Weighted Anderson clusters for the spin-1 Heisenberg ladder with staggered dimerization

Each cell n ∈ ℤ has spins aₙ and bₙ of length 1 (ħ = 1), and

H = Σₙ [bₙ·aₙ₊₁ + 0.5 aₙ·bₙ₊₁ − 0.25 aₙ·bₙ].

Bound the ground-state energy per cell, e, by sharing each coupling among its copies in a finite cluster, equally and then optimally.

Gaps and percentage ranges come from the printed, rounded bounds, and the ranges are rounded outwards (lower ends down, upper ends up).

If the translates of K add up to H, then e is at least K's lowest level. All bounds are verified and rounded outwards. On the consecutive sites a₁, b₁, a₂, b₂ (written a₁…b₂), equal shares give

K = b₁·a₂ + (1/2) a₁·b₂ − (1/8) (a₁·b₁ + a₂·b₂).

For total spin 0, with a₁ + b₁ of length 0, 1 or 2, the matrix is [[1/2, √3, 0], [√3, −1/2, √15/4], [0, √15/4, −5/2]]. The sectors of K begin at −3.050 for total spin 0 (3 multiplets), −2.566 for 1 (6), −1.688 for 2 (6), −0.640 for 3 (3) and 1.25 for 4 (1). The lowest is a root of 32λ³ + 80λ² − 134λ − 245. So e ≥ −3.050.

On a₁…a₃, equal shares give

K = (1/2) (b₁·a₂ + b₂·a₃ + a₁·b₂) − (1/8) (a₁·b₁ + a₂·b₂).

The lowest sectors of K begin at −2.117 for total spin 0 (6 multiplets), −2.5774 for 1 (15), −2.077 for 2 (15) and −1.193 for 3 (10). So e ≥ −2.578.

The lowest multiplet has ⟨b₁·a₂⟩ = −1.90 and ⟨b₂·a₃⟩ = −1.50; ⟨a₁·b₁⟩ = 0.59 and ⟨a₂·b₂⟩ = 0.51. To first order, moving part of a positive coupling to a copy with a higher mean, or of a negative coupling to a copy with a lower mean, raises the level. Optimizing and rounding gives

K = 0.2 b₁·a₂ + 0.8 b₂·a₃ + 0.5 a₁·b₂ + 0.1 a₁·b₁ − 0.35 a₂·b₂.

The lowest sectors of K begin at −2.4851 for total spin 0, −2.478 for 1, −2.171 for 2 and −1.681 for 3. So e ≥ −2.486. This cluster's −2.477 in the table below uses the shares before rounding.

Matrix-product states of bond dimension χ give e ≤ −2.114 (χ = 2), −2.246 (χ = 4), −2.284 (χ = 8), −2.299 (χ = 16), −2.302 (χ = 32) and −2.303 (χ = 48). For 7 of the 11 clusters tried, picked by their results, the table has the lower bound with equal shares, that level's total spin, and the bound with optimized shares. A gap is the distance to −2.303 as a fraction of |e| ≈ 2.303.

cluster | spins | states | equal shares | total spin | gap | optimized | gap | time
a₁…b₂ | 4 | 81 | −3.050 | 0 | 32% | −3.050 | 32% | 0.01 s
a₁…a₃ | 5 | 243 | −2.578 | 1 | 12% | −2.477 | 7.6% | 0.03 s
a₁…b₃ | 6 | 729 | −2.460 | 2 | 6.8% | −2.420 | 5.1% | 0.07 s
a₁…a₄ | 7 | 2187 | −2.443 | 1 | 6.1% | −2.416 | 4.9% | 0.2 s
a₁…b₄ | 8 | 6561 | −2.481 | 0 | 7.7% | −2.412 | 4.7% | 0.5 s
b₁…a₅ | 8 | 6561 | −2.424 | 0 | 5.3% | −2.416 | 4.9% | 1 s
a₁…a₅ | 9 | 19683 | −2.411 | 1 | 4.7% | −2.364 | 2.6% | 2 s

So −2.364 ≤ e ≤ −2.303. The lower bound comes from the row a₁…a₅, whose shares are listed below. On a₁…a₄ optimizing gains 0.027. With the rest kept equal, reweighting bₙ·aₙ₊₁ alone recovers 39% of the unrounded gain; aₙ·bₙ₊₁ alone, 55%; aₙ·bₙ alone, 32% (separate gains need not add up).

On a₁…a₅, the rounded shares below, listed from left to right, prove e ≥ −2.364. At the optimum, some state of the lowest level gives all copies of a term one mean. The means are uncertified.

term | copies' means at equal shares | new shares | common mean at the optimum | trial state
bₙ·aₙ₊₁ | −1.72, −1.49, −1.74, −1.72 | 0.11, 0.61, 0.11, 0.17 | −1.647 | −1.638
aₙ·bₙ₊₁ | −1.40, −0.99, −1.08 | 0.16, 0.08, 0.26 | −1.092 | −0.990
aₙ·bₙ | 0.74, 0.63, 0.65, 0.59 | 0.04, −0.16, −0.13, 0 | 0.681 | 0.682

The classical energy is −1.75, so fluctuations deepen it by 31.6 to 35.1%. Linear spin-wave theory gives −2.2263, above [−2.364, −2.303].

With coupling J on aₙ·bₙ, the cluster a₁…a₃ has these rounded best shares. The upper bounds use χ ≤ 16.

J | equal-share bound | shares of bₙ·aₙ₊₁ | aₙ·bₙ | e ≥ | e ≤
−0.125 | −2.522 | 0.1, 0.9 | 0.05, −0.175 | −2.390 | −2.221
−0.375 | −2.655 | 0.2, 0.8 | 0.1, −0.475 | −2.579 | −2.390
−0.5 | −2.746 | 0.2, 0.8 | 0.1, −0.6 | −2.682 | −2.490
−0.75 | −2.949 | 0.3, 0.7 | 0.1, −0.85 | −2.901 | −2.703